First hole band in a continuum model of twisted bilayer MoS₂ at 2°

Take a moiré period of 9.1 nm and a mass of 0.55 mₑ, rounded so that a wave p = (h, j), in reciprocal vectors 60° apart, costs 44|p|² = 44(h² + hj + j²) meV. Summing over g = (1, 0), (−1, 1), (0, −1), and with illustrative couplings, one valley's holes see −16 Σ cos(g·r + 145°) in layer 1 and −16 Σ cos(g·r − 145°) in layer 2. Tunnelling out of layer 2 multiplies by −9 Σ exp(iq·r), over q = (−1/3, −1/3), (2/3, −1/3), (−1/3, 2/3). Bloch vector k has p = k + G + K in layer 1 and k + G − K in layer 2, with K = (1/3, 1/3). G is any reciprocal vector. With bands E₁(k) ≤ E₂(k) ≤ …, bound the first one's width W and the gap Δ = min E₂ − max E₁, and test whether the band is topological.

Bounds not marked as approximate are rounded outwards (lower ones down, upper ones up), scaled squared distances up and margins down. Percentages and bounds on W and Δ come from the printed numbers.

The potential is at least −43.6 and the tunnelling at most 27 in norm, so H ≥ 44|p|² − 70.6. Using that on the waves beyond a cutoff, in the Schur complement, gives a lower matrix to set against Ritz's. At Γ and ±K, combine each wave with its turns by 120°, which takes (1, 0) to (−1, 1), and by 240°, weighted by 1, ωᵐ and ω²ᵐ, with ω = exp(2πi/3). H conserves this rotation index m, and the waves with |p|² ≤ 1/3 give these small matrices:

k | m | layer: diagonal entry | size of coupling | lowest level ≤ | with more waves
Γ | 0 | 1: 44/3 − 16 cos 145° ≈ 27.773; 2: 44/3 − 16 cos 145° ≈ 27.773 | 18 | 9.78 | [7.83, 7.84]
Γ | 1 | 1: 44/3 − 16 cos 265° ≈ 16.061; 2: 44/3 − 16 cos 265° ≈ 16.061 | 9 | 7.07 | [3.53, 3.54]
Γ | 2 | 1: 44/3 − 16 cos 25° ≈ 0.17; 2: 44/3 − 16 cos 25° ≈ 0.17 | 9 | −8.83 | [−10.75, −10.74]
K | 0 | 1: 44/3 − 16 cos 145° ≈ 27.77; 2: 0 | 9√3 | −6.99 | [−12.85, −12.84]
K | 1 | 1: 44/3 − 16 cos 25° ≈ 0.17 | – | 0.17 | [−6.87, −6.86]
K | 2 | 1: 44/3 − 16 cos 265° ≈ 16.061 | – | 16.07 | [9.32, 9.33]

Inversion with the layers swapped gives −K the levels of K, with the same m. In the whole zone |k| ≤ 1/√3, and one lower matrix serves for all levels below 0 if the omitted waves lie higher:

waves | omitted waves at least | upper − lower for E₁ and E₂ at the corners
24 | 44(√(13/3) − 1/√3)² − 70.6 ≈ 29 | up to about 1.8
42 | 44(√(19/3) − 1/√3)² − 70.6 ≈ 95 | up to about 0.056
72 | 44(√(31/3) − 1/√3)² − 70.6 ≈ 235 | up to about 0.00025

The symmetry k → −k, the rotations and a mirror with complex conjugation leave 1/12 of the zone, a triangle with corners Γ = (0, 0), M = (1/2, 0) and K = (1/3, 1/3). Cut it into cells, and let μ ≤ E₁ be the lower matrix's least eigenvalue. For any point c, μ − 44|k − c|² is concave in k, so its least value at the corners bounds the whole cell. With rounded entries, four triangles give E₁ ≥ −13.44:

corners | μ there | c | 44 × squared distance to c | least difference
Γ, (1/4, 0), (1/6, 1/6) | −10.75, −11.41, −11.67 | (0.1, 0.1) | 1.32, 0.77, 0.59 | −12.26
(1/6, 1/6), (1/3, 1/12), K | −11.67, −12.00, −12.85 | (0.28, 0.27) | 1.56, 1.23, 0.46 | −13.31
(1/4, 0), M, (1/6, 1/6) | −11.41, −12.10, −11.67 | (0.35, 0.07) | 0.97, 0.75, 1.12 | −12.85
(1/3, 1/12), M, K | −12.00, −12.10, −12.85 | (0.4, 0.2) | 1.14, 1.32, 0.59 | −13.44

From above, freeze each cell's lowest state at its centre. Its energy is convex in k, so the corners prove E₁ ≤ −9.84:

corners | frozen state's energy there
Γ, (1/4, 0), (1/12, 1/12) | −9.84, −10.58, −10.87
(1/12, 1/12), (1/4, 0), (1/6, 1/6) | −10.64, −11.04, −11.29
(1/6, 1/6), M, K | −10.69, −10.84, −11.94
(1/4, 0), M, (1/6, 1/6) | −10.97, −11.02, −10.93

E₂ is bounded from below like E₁, after adding to the lower matrix a large multiple of the projector on the centre's lowest state, which has rank one. Conversely, E₁ ≤ −12.8421 at K, E₁ ≥ −10.7418 at Γ and E₂ ≤ −7.7491 at M, so Δ ≤ 2.9927 and W ≥ 2.1003. The slack is the distance to that, as a share of it. Now bisect the worst cell repeatedly, each half keeping its parent's bound if that is better. Here the corner values and distances aren't rounded.

triangles, at most | min E₁ ≥ | max E₁ ≤ | min E₂ ≥ | W ≤ | slack | time
4 | −13.43 | −9.84 | −8.83 | 3.59 | 71% | 0.2 s
16 | −12.8470 | −10.7381 | −7.7870 | 2.1089 | 0.41% | 0.7 s
64 | −12.8423 | −10.7381 | −7.7493 | 2.1042 | 0.19% | 2.5 s

So 2.1003 ≤ W ≤ 2.1042 and 2.9888 ≤ Δ ≤ 2.9927 meV. The band is isolated, with Δ/W ≥ 1.4, and has m = 2, 0 and 0 at Γ, K and −K. Up to sign, their sum is the Chern number modulo 3, so it isn't zero.

As the phase varies from its 145°, these are the lowest state's m and the least margin by which it lies below the next:

phase | Γ | K | −K
10° | 0, by 32 | 0, by 38 | 0, by 38
40° | 0, by 23 | 0, by 30 | 0, by 30
70° | 0, by 7.0 | 0, by 16 | 0, by 16
100° | 2, by 8.3 | 0, by 7.1 | 0, by 7.1
130° | 2, by 8.3 | 0, by 5.3 | 0, by 5.3
160° | 2, by 8.9 | 0, by 7.6 | 0, by 7.6

So bands 1 and 2 touch at Γ between 70 and 100°.